Delsarte–Yudin bounds for 132 particles on the sphere S² with the Gaussian core exp(−25r²)

N = 132 classical particles lie on the unit sphere in ℝ³, and r is the chord between two. The energy E sums exp(−25r²) over all 8646 pairs, and E₀ is its minimum.

Bounds are rounded outwards (lower ones down, upper ones up). Gaps come from the printed bounds, and shares of the gap are rounded so that they add up.

With t = x·y = 1 − r²/2, a pair has f(t) = exp(50t − 50). The zonal polynomials of S² are P₁ = t, P₂ = (3t² − 1)/2, P₃ = (5t³ − 3t)/2, P₄ = (35t⁴ − 30t² + 3)/8, P₅ = (63t⁵ − 70t³ + 15t)/8, P₆ = (231t⁶ − 315t⁴ + 105t² − 5)/16, … By the addition theorem, each structure factor S_k = 1 + (1/66) Σ_pairs P_k(t) is a sum of squares. For h = Σ c_k P_k,
E = 8712 c₀ − 66 h(1) + Σ_pairs (f − h) + 66 Σ_(k≥1) c_k S_k,
so E₀ ≥ 8712 c₀ − 66 h(1) if h ≤ f and c₁, c₂, … ≥ 0.

Where should h touch f? The uniform moments are ⟨t^j⟩ = 0, 1/3, 0, 1/5, 0, 1/7, 0, 1/9, 0, … If S₁ to S_m vanished, a particle's 131 partners would have Σ t^j = 132⟨t^j⟩ − 1 = −1, 43, −1, 127/5, −1, 125/7, −1, 41/3, −1, … up to j = m. Rule m, the Gauss or Radau quadrature for these sums, puts w partners at each root t of a polynomial. As f's derivatives are nonnegative, its Hermite interpolant there is an h ≤ f. Each has c_k ≥ 0, and proves E₀ ≥ 66 Σ w f. The last column is the rule's own 1 + Σ w P_(m+1)(t), which no real configuration can make negative. The table skips some m, and its entries are calculated from the unrounded t and w.
m | polynomial | t (w) | f(t) | lower bound | S_(m+1)
1 | 131t + 1 | −0.008 (131) | 1.3×10⁻²² | 1×10⁻¹⁸ | −64
2 | (t + 1)(65t − 21) | −1 (32.74), 0.323 (98.26) | 3.7×10⁻⁴⁴, 2.0×10⁻¹⁵ | 1×10⁻¹¹ | −71
3 | 64t² + t − 21 | −0.581 (65.48), 0.565 (65.52) | 4.7×10⁻³⁵, 3.593×10⁻¹⁰ | 1×10⁻⁶ | −49
4 | (t + 1)(105t² − 40t − 21) | −1 (14.55), −0.296 (67.11), 0.677 (49.35) | 3.7×10⁻⁴⁴, 7.3×10⁻²⁹, 9.477×10⁻⁸ | 0.0003 | −53
5 | 205t³ + 5t² − 121t − 1 | −0.776 (36.36), −0.008 (58.19), 0.760 (36.45) | 2.7×10⁻³⁹, 1.3×10⁻²², 6.249×10⁻⁶ | 0.01 | −41
7 | 1015t⁴ + 35t³ − 855t² − 15t + 84 | −0.862 (22.75), −0.346 (42.66), 0.328 (42.67), 0.846 (22.91) | 3.6×10⁻⁴¹, 6.0×10⁻³⁰, 2.6×10⁻¹⁵, 0.0004424 | 0.6 | −36
13 | degree 7 | −0.950 (8.43), −0.745 (18.22), −0.414 (24.87), −0.013 (27.23), 0.388 (24.9), 0.720 (18.33), 0.929 (9.01) | 4.6×10⁻⁴³, 1.3×10⁻³⁸, 2.0×10⁻³¹, 1.0×10⁻²², 5.101×10⁻¹⁴, 8.338×10⁻⁷, 0.02865 | 17.03 | −25
19 | degree 10 | −0.975 (4.21), −0.871 (9.43), …, 0.624 (14.59), 0.817 (10.68), 0.945 (6.1) | 1.3×10⁻⁴³, 2.4×10⁻⁴¹, …, 6.972×10⁻⁹, 0.0001058, 0.06284 | 25.387 | −8.7
20 | (t + 1)(29393t¹⁰ − 62985t⁸ + 46410t⁶ − 13650t⁴ + 1365t² − 21) | −1 (1), −0.945 (6.05), …, 0.633 (14.03), 0.819 (10.43), 0.945 (6.05) | 3.7×10⁻⁴⁴, 5.8×10⁻⁴³, …, 1.067×10⁻⁸, 0.0001190, 0.06361 | 25.485 | 0
The rule for m = 21 is the same. Rule 20 has S₂₂ = 26, S₂₃ = 0, S₂₄ = −9.1, S₂₅ = 0, S₂₆ = −1.0.

Rule 20 violates S₂₄ ≥ 0. Linear programs go further, with h ≤ f proved in interval arithmetic.
degree | k > 20 held at S_k ≈ 0 | nearest shells t (w) with w ≥ 0.01, uncertified | lower bound | next S_k ≤ −0.002 (k ≤ 50) | seconds
24 | 24 | 0.635 (13.88), 0.82 (10.38), 0.945 (6.04) | 25.497 | S₂₅ = −7.7 | 0.1
25 | 23, 24, 25 | 0.636 (13.75), 0.82 (10.35), 0.945 (6.04) | 25.506 | S₂₆ = −13 | 0.1
26 | 23, 24, 25, 26 | 0.64 (13.34), 0.821 (10.26), 0.945 (6.03) | 25.523 | S₂₇ = −12 | 0.1
27 | 23, 24, 25, 26, 27 | 0.646 (12.54), 0.821 (10.15), 0.945 (6.01) | 25.542 | S₂₈ = −14 | 0.1
50 | 23, 24, 25, 26, 27, 28, 29, 30, 31, 32, 33, 34, 35, 36, 39, 40, 41, 42, 45, 46, 47, 48, 49, 50 | 0.789 (5.67), 0.84 (5.57), 0.946 (5.88) | 25.672 | – | 0.3

The best of 1000 numerical descents has, numerically, the point group I, 3 kinds of site (60 + 60 + 12) and the Delaunay coordinations 5 (×12), 6 (×120), with t from −1 to 0.952. Its verified energy gives 25.672 ≤ E₀ ≤ 25.986. Relative to the upper bound, the gap is 100% at degree 1, 100% at 2, 100% at 3, 100% at 4, 100% at 5, 98% at 7, 34% at 13, 2.3% at 19, 1.9% at 20, 1.9% at 24, 1.8% at 25, 1.8% at 26, 1.7% at 27 and 1.2% at 50.

Of the remaining gap of 0.314, Σ (f − h) supplies 37.2% (all shares are uncertified, and from unrounded values). Here the trial's pairs are assigned to the relaxed optimum's nearest shell in t, for the first 7 of 23:
r | partners, relaxed | partners, trial | share of gap
0.330 | 5.88 | 5.91 | 34.1%
0.565 | 5.57 | 5.91 | 2.4%
0.650 | 5.67 | 5.45 | 0.4%
0.848 | 10.3 | 10.91 | 0.3%
0.952 | 5.30 | 5 | under 0.1%
1.097 | 9.00 | 5.91 | under 0.1%
1.146 | 5.61 | 8.64 | under 0.1%
The S_k supply 62.8%, with 26.6% from those that the next table leaves out. Forbidding P_k at degree 50 adds the last column to the relative gap. A 0 means zero within the solvers' tolerance.
k | c_k | relaxed S_k | trial S_k | share of gap | loss
1 | 0.0239 | 0 | 0 | 0% | 99%
2 | 0.0381 | 0 | 0 | 0% | 99%
16 | 0.00805 | 0 | 0.042 | 7.2% | 12%
18 | 0.00249 | 0 | 0.039 | 2.0% | 3.7%
19 | 0.00106 | 0 | 0 | 0% | 1.4%
20 | 0.000297 | 0 | 2.7 | 16.9% | 0.071%
21 | 0 | 11 | 9.2 | 0% | 0
22 | 0 | 7.0 | 4.1 | 0% | 0
23 | 0.000154 | 0 | 0 | 0% | 0.22%
24 | 0.000356 | 0 | 1.3 | 10.1% | 0.39%

No slack term can exceed the gap, so a ground state has S₁ ≤ 0.314/(66c₁) ≤ 0.20, or |Σx| ≤ 5.2.